A particle in a wavy disc with the harmonics 1, 2 and 3

A hard wall follows (0.8ρ cos t, ρ sin t), with ρ = 1 + 0.4 cos t − 0.1 cos 2t − 0.05 cos 3t. Bound the lowest eigenvalue λ of the continuum −∇² inside.

Bounds, including those on the sums u and v, are rounded outwards (lower ones down, upper ones up). Percentages come from the printed bounds.

The area is 0.869π, so Faber–Krahn gives λ ≥ 6.654. In polar coordinates, these two sums solve −∇²ψ = k²ψ exactly, for k = 2.69 and 2.77:

u = J₀(2.69r) + 1.2 J₁(2.69r) cos θ − 0.6 J₂(2.69r) cos 2θ − 0.3 J₃(2.69r) cos 3θ
v = J₀(2.77r) + 1.2 J₁(2.77r) cos θ − 0.54 J₂(2.77r) cos 2θ − 0.3 J₃(2.77r) cos 3θ

Along the part of the wall that symmetry doesn't repeat, with each term rounded to four decimals and left out if that gives zero:

t | r, θ | u on the wall | v on the wall
0° | 1.000, 0.0° | −0.1380 + 0.5336 − 0.2812 − 0.0757 = 0.0387 | −0.1726 + 0.5034 − 0.2568 − 0.0801 = −0.0061
15° | 1.030, 18.5° | −0.1734 + 0.4767 − 0.2278 − 0.0454 = 0.0301 | −0.2068 + 0.4454 − 0.2073 − 0.0480 = −0.0167
30° | 1.108, 35.8° | −0.2531 + 0.3373 − 0.0918 + 0.0275 = 0.0199 | −0.2823 + 0.3048 − 0.0828 + 0.0289 = −0.0314
45° | 1.194, 51.3° | −0.3230 + 0.1926 + 0.0636 + 0.0930 = 0.0262 | −0.3457 + 0.1634 + 0.0566 + 0.0970 = −0.0287
60° | 1.240, 65.2° | −0.3520 + 0.1036 + 0.1849 + 0.1052 = 0.0417 | −0.3703 + 0.0828 + 0.1632 + 0.1093 = −0.0150
75° | 1.211, 77.9° | −0.3343 + 0.0600 + 0.2631 + 0.0625 = 0.0513 | −0.3555 + 0.0500 + 0.2334 + 0.0651 = −0.0070
90° | 1.100, 90.0° | −0.2458 + 0.2911 = 0.0453 | −0.2756 + 0.2627 = −0.0129
105° | 0.936, 102.1° | −0.0575 − 0.1239 + 0.2455 − 0.0391 = 0.0250 | −0.0937 − 0.1189 + 0.2257 − 0.0416 = −0.0285
120° | 0.763, 114.8° | 0.1935 − 0.2882 + 0.1418 − 0.0397 = 0.0074 | 0.1587 − 0.2852 + 0.1322 − 0.0426 = −0.0369
135° | 0.617, 128.7° | 0.4206 − 0.4312 + 0.0358 − 0.0216 = 0.0036 | 0.3921 − 0.4335 + 0.0337 − 0.0233 = −0.0310
150° | 0.516, 144.2° | 0.5737 − 0.5251 − 0.0386 − 0.0044 = 0.0056 | 0.5513 − 0.5322 − 0.0365 − 0.0048 = −0.0222
165° | 0.458, 161.5° | 0.6546 − 0.5763 − 0.0800 + 0.0060 = 0.0043 | 0.6359 − 0.5862 − 0.0757 + 0.0065 = −0.0195
180° | 0.440, 180.0° | 0.6793 − 0.5929 − 0.0933 + 0.0095 = 0.0026 | 0.6617 − 0.6036 − 0.0884 + 0.0103 = −0.0200

A fine grid with a bound on the second derivative proves u ≥ 0.0024 and v ≤ −0.0059 on the whole wall. As v(0) = 1, a nodal domain of v lies inside, so λ ≤ 2.77² = 7.6729. If u were negative somewhere inside, that nodal domain would have the level 2.69², and so by Faber–Krahn an area of at least 0.7992π. For r ≤ 0.3, |Jₘ(x)| ≤ (x/2)ᵐ/m! gives u ≥ J₀(0.807) − 0.537 > 0. The remaining area 0.779π is too small. So u is positive, and by Barta λ ≥ 2.69² = 7.2361. Linear programs for the coefficients, which must leave a margin for the gaps in the grid, give:

highest order | lower | upper | gap/upper | time
0 | 3.75 | none found | – | 0.1 s
1 | 4.77 | 9.88 | 52% | 0.3 s
2 | 6.85 | 8.02 | 15% | 0.4 s
4 | 7.432 | 7.478 | 0.62% | 0.4 s
7 | 7.445 | 7.464 | 0.25% | 0.7 s
11 | 7.4498 | 7.4598 | 0.13% | 1.4 s
17 | 7.4509 | 7.4586 | 0.10% | 2.1 s

The best lower bound, 7.4509, beats Faber–Krahn by 12%.